Rydberg blockade on a 22-site patch of the honeycomb lattice, at detuning Δ = 3

22 atoms sit on a triangular grid of spacing 1 (dots are empty):
   .   .   .   1   2
 .   .   3   4   .   5
   6   7   .   8   9
10   .  11  12   .  13
  14  15   .  16  17
 .   .  18  19   .  20
   .   .   .  21  22
A radius of 1.9 blockades 69 pairs. No such pair may be doubly excited. In units of half the Rabi frequency, H = −Σ σˣᵢ − Δk on the allowed configurations, where k counts excited atoms and Δ = 3. Bound the lowest energy E₀.

Bounds, including those on Hψ/ψ, ⟨k⟩ and the cliques' levels, are rounded outwards (lower ones down, upper ones up). Widths come from the printed bounds.

Keeping the blockade only inside the cliques {1,2,4}, {3}, {5,8,9,13}, {6,7,10}, {11,14,15,18}, {12,16,17,19}, {20,21,22} enlarges the space, which can only lower the energy. Each clique is then a superatom whose drive grows as √size, with lowest level −(3 + √(9 + 4×4))/2 = −4, −(3 + √(9 + 4×3))/2 > −3.792 and −(3 + √(9 + 4×1))/2 > −3.303, so E₀ ≥ −3×4 − 3×3.792 − 3.303 = −26.679.

Off-diagonal elements are ≤ 0, so E₀ ≥ min Hψ/ψ for any ψ > 0 (Barta). The N(k) configurations with k excitations leave at most F(k) atoms free to be excited. Take ψ = 1.2ᵏ. Then Hψ/ψ (last column) is lowest for an excited set that leaves the most free:
k | N | such a set | its free atoms | F | −k/1.2 − 3k − 1.2F ≥
0 | 1 | {} | {1…22} | 22 | −26.4
1 | 22 | {2} | {3,6,7,8,10…22} | 17 | −24.24
2 | 162 | {1,9} | {6,7,10,11,14,15,16,18…22} | 12 | −22.07
3 | 489 | {2,3,10} | {12,13,16…22} | 9 | −22.3
4 | 589 | {1,7,9,14} | {16,19,20,21,22} | 5 | −21.34
5 | 249 | {2,3,10,12,13} | {18,21,22} | 3 | −22.77
6 | 27 | {2,3,10,12,13,18} | {22} | 1 | −24.2
7 | 1 | {2,3,10,12,13,18,22} | {} | 0 | −26.84
So this ψ gives E₀ ≥ −26.84. From above, ψ = 11ᵏ weights the rows by N×121ᵏ, mostly k = 5 (1.37%), k = 6 (17.99%) and k = 7 (80.61%). The unrounded weights give ⟨k⟩ ≥ 6.7918, so E₀ ≤ −(3 + 2/11)⟨k⟩ ≤ −21.61.

Now let ψ be any function of k. Barta gives E₀ ≥ −23.69 if every ratio r(k) = ψ(k+1)/ψ(k) has F(k)r(k) ≤ 23.69 − 3k − k/r(k−1). Rounding each down:
  r(0) = 23.69/22 → 1.076
  r(1) = (23.69 − 3 − 1/1.076)/17 → 1.162
  r(2) = (23.69 − 6 − 2/1.162)/12 → 1.33
  r(3) = (23.69 − 9 − 3/1.33)/9 → 1.381
  r(4) = (23.69 − 12 − 4/1.381)/5 → 1.758
  r(5) = (23.69 − 15 − 5/1.758)/3 → 1.948
  r(6) = (23.69 − 18 − 6/1.948)/1 → 2.609
and finally 23.69 − 21 − 7/2.609 ≈ 0.0070 ≥ 0. This is a tridiagonal eigenproblem with squared off-diagonals (k+1)F(k) = 22, 34, 36, 36, 25, 18, 7. Rayleigh's upper bound replaces F(k) by its mean (k+1)N(k+1)/N(k), giving 22, 2²×162/22 ≈ 29.5, 3²×489/162 ≈ 27.2, 4²×589/489 ≈ 19.3, 5²×249/589 ≈ 10.6, 6²×27/249 ≈ 3.90, 7²×1/27 ≈ 1.81.

Or each excited atom brings its own factor:
atoms | neighbours | factor | true occupation ≈
2, 10, 22 | 2: {1,4,5,9} | 1.86 | 0.91
1, 5, 6, 14, 20, 21 | 1: {2,3,4,5,8} | 0.87 | 0.001
3, 13, 18 | 3: {1,4,6,7,8,11} | 1.77 | 0.91
4, 7, 9, 15, 17, 19 | 4: {1,2,3,7,8,9,12} | 0.87 | <0.0001
8, 11, 16 | 8: {1,3,4,5,9,11,12,13,16} | 0.57 | <0.0001
12 | 12: {4,7,8,9,11,15,16,17,19} | 1.77 | 0.92
Of the 1540 configurations, none is worse than the first of these three:
  {1,7,9,14,19,20} excited, none free: −18 − 6/0.87 ≥ −24.897
  {4,5,10,11,19,20} excited, none free: −18 − 4/0.87 − 1/1.86 − 1/0.57 ≥ −24.890
  {2,3,10,12,13,18,22} excited, none free: −21 − 3/1.86 − 4/1.77 ≥ −24.873
So E₀ ≥ −24.897, against −26.84 with one factor.

Barta's and Rayleigh's bounds, each optimized separately, with parameters counted after symmetry and widths relative to the 2.1329 that driving provably gains below −21:
  ψ(k), from the two tridiagonal eigenvalues (7 parameters): [−23.6865, −21.6282], 96.5%
  a factor per excited atom (6 parameters): [−24.8686, −23.1323], 81%
  × a function of k (12 parameters): [−23.2978, −23.1325], 7.8%
  × a factor per free atom (18 parameters, 0.1 s): [−23.1410, −23.1329], 0.38%
  × pair factors at distance 2 in the blockade graph (34 parameters, 0.3 s): [−23.1349, −23.1329], 0.094%
  eigenvector (all 1540 configurations): [−23.1330, −23.1329]

Eigenvectors also give E₀ ≥ −21.5454 at Δ = 2.75 and −24.7411 at 3.25. By concavity in Δ, the ground state's ⟨k⟩ lies between 4(23.1329 − 21.5454) = 6.35 and 4(24.7411 − 23.1329) = 6.4328. So a measurement finds the one maximum independent set with probability ≥ ⟨k⟩ − 6 ≥ 0.35 (numerically 0.53).